Certifying the spin gap of a 2×4 ladder in the Hubbard model

The eight sites have one orbital each, and the 10 bonds are 1–2–3–4, 5–6–7–8, 1–5, 2–6, 3–7 and 4–8. The Hamiltonian is H = −t Σ hᵢⱼ + U Σ nᵢ↑nᵢ↓, where hᵢⱼ = Σσ (c†ᵢσ cⱼσ + h.c.) hops along a bond. Here t = 1 and U = 2, so energies are in units of t.

For six electrons in this finite lattice model, E(S) is the lowest energy with total spin S. Which spin lies lowest, and by how much?

Bounds are rounded outwards (lower ones down, upper ones up). Gaps and percentages come from the rounded numbers.

The one-electron levels are ±2.618, ±1.618, ±0.618 and ±0.382, so six free electrons close a shell below a gap of 0.236. Site by site, the frontier orbitals are (0.26, 0.43, 0.43, 0.26, −0.26, −0.43, −0.43, −0.26) at −0.618 and (0.43, −0.26, −0.26, 0.43, 0.43, −0.26, −0.26, 0.43) at −0.382.

S | multiplets | free electrons | E(S) ≤ (numerical eigenvector)
0 | 1,176 | −9.71 | −7.912
1 | 1,512 | −9.47 | −7.802
2 | 420 | −7.47 | −6.469
3 | 28 | −4.24 | −4.236

The trial states suggest Δ = E(1) − E(0) ≈ 0.110, but a positive lower bound on Δ needs a lower bound on E(1) above −7.912. We minimize ⟨H⟩ over moments for which ⟨A†B⟩ is a positive semidefinite matrix, and verify the dual solution in interval arithmetic. The sector enters as ⟨A†Z⟩ = 0 for Z = Σnᵢ − 6 and the total Sᶻ − S and S⁺, which annihilate a multiplet's top state. Moments are averaged over the four permutations of the sites that preserve H. Rung 0 draws A and B from 1, cᵢσ, nᵢ, nᵢ↑nᵢ↓, cᵢ↑cᵢ↓ and the spins Sᵢ, and each later rung adds a family, all together with adjoints, spin-rotated images and i ↔ j.

rung | added | moments | seconds | E(0) ≥ | E(1) ≥ | Δ ≥ | Δ ≤
0 | – | 68 and 118 | 0.09 | −9.709 | −9.473 | −1.561 | 1.907
1 | nᵢ↓cᵢ↑ on the 8 sites | 92 and 166 | 0.09 | −8.510 | −8.173 | −0.261 | 0.708
2 | Sᶻᵢcⱼ↑ + S⁻ᵢcⱼ↓ on the 10 bonds | 199 and 392 | 0.3 | −8.195 | −7.990 | −0.078 | 0.393
3 | Sᶻᵢcₖ↑ + S⁻ᵢcₖ↓ on the 10 pairs i, k two bonds apart | 364 and 773 | 0.8 | −8.079 | −7.923 | −0.011 | 0.277
4 | nᵢcⱼ↑ on the 10 bonds | 573 and 1212 | 2.8 | −8.057 | −7.897 | 0.015 | 0.255
5 | c†ᵢσ cⱼσ′ and cᵢσ cⱼσ′ on the 10 bonds | 668 and 1455 | 4.2 | −8.052 | −7.892 | 0.020 | 0.250
6 | c†ⱼ↓cᵢ↑cᵢ↓ on the 10 bonds | 925 and 1982 | 7.7 | −8.026 | −7.864 | 0.048 | 0.224

Rung 4 is the first to prove Δ > 0, and the last bracket is 160% as wide as the expected gap. For the other spins, rung 0 without the condition on S⁺ gives E(S) ≥ −7.473 for all S ≥ 2. So the ground state is a singlet, and these bounds put every other spin at least 0.048 higher. Here the sectors are small enough for verified Cholesky factorizations of H − E. With the numerical eigenvectors they give −7.9127 ≤ E(0) ≤ −7.9126 and −7.8028 ≤ E(1) ≤ −7.8027, so 0.1098 ≤ Δ ≤ 0.1100. The differences of each rung's two lower bounds, 0.337, 0.205, 0.156, 0.160, 0.160 and 0.162 from rung 1 on, are only estimates. At rung 6, a rotation-invariant mixture with only ⟨S²⟩ ≥ 2 has 925 moments and gives E(1) ≥ −8.037, a loss of 0.173. Keeping Sᶻ = 1 but dropping the condition on S⁺ gives −7.865, a loss of 0.001.

Some uncertified moments at rung 6, beside the symmetry-averaged trial states', are:

moment | S = 0, optimum | S = 0, trial | S = 1, optimum | S = 1, trial
⟨Sᶻ₁⟩ | 0.000 | 0.000 | 0.127 | 0.123
⟨Sᶻ₂⟩ | 0.000 | 0.000 | 0.123 | 0.127
⟨h₁₂⟩ | 1.085 | 1.220 | 0.876 | 0.865
⟨h₁₅⟩ | 0.923 | 0.799 | 1.125 | 1.169
⟨h₂₃⟩ | 1.004 | 1.040 | 0.929 | 0.930
⟨h₂₆⟩ | 0.519 | 0.361 | 0.742 | 0.747
electrons per orbital at −1.618 | 1.918 | 1.933 | 1.907 | 1.940
electrons per orbital at −0.618 | 1.485 | 1.759 | 1.020 | 0.997
electrons per orbital at −0.382 | 0.528 | 0.225 | 0.964 | 0.988
electrons per orbital at 0.382 | 0.028 | 0.027 | 0.073 | 0.040

For other values of U the first rungs give these lower bounds on Δ.

U | E(0) ≤ | E(1) ≤ | difference | rung 1 | rung 2 | rung 3 | rung 4 | rung 5 | rung 6
−8 | −26.774 | −21.634 | 5.140 | 3.680 | 3.938 | 4.107 | 4.411 | 4.447 | 4.679
−2 | −12.628 | −11.802 | 0.826 | 0.455 | 0.548 | 0.602 | 0.686 | 0.697 | 0.753
1 | −8.694 | −8.555 | 0.139 | 0.023 | 0.076 | 0.100 | 0.111 | 0.114 | 0.123
4 | −6.841 | −6.722 | 0.119 | −0.776 | −0.305 | −0.180 | −0.126 | −0.121 | −0.076
8 | −5.750 | −5.634 | 0.116 | −1.344 | −0.547 | −0.390 | −0.294 | −0.290 | −0.245
16 | −4.960 | −4.904 | 0.056 | −1.735 | −0.760 | −0.577 | −0.463 | −0.458 | −0.401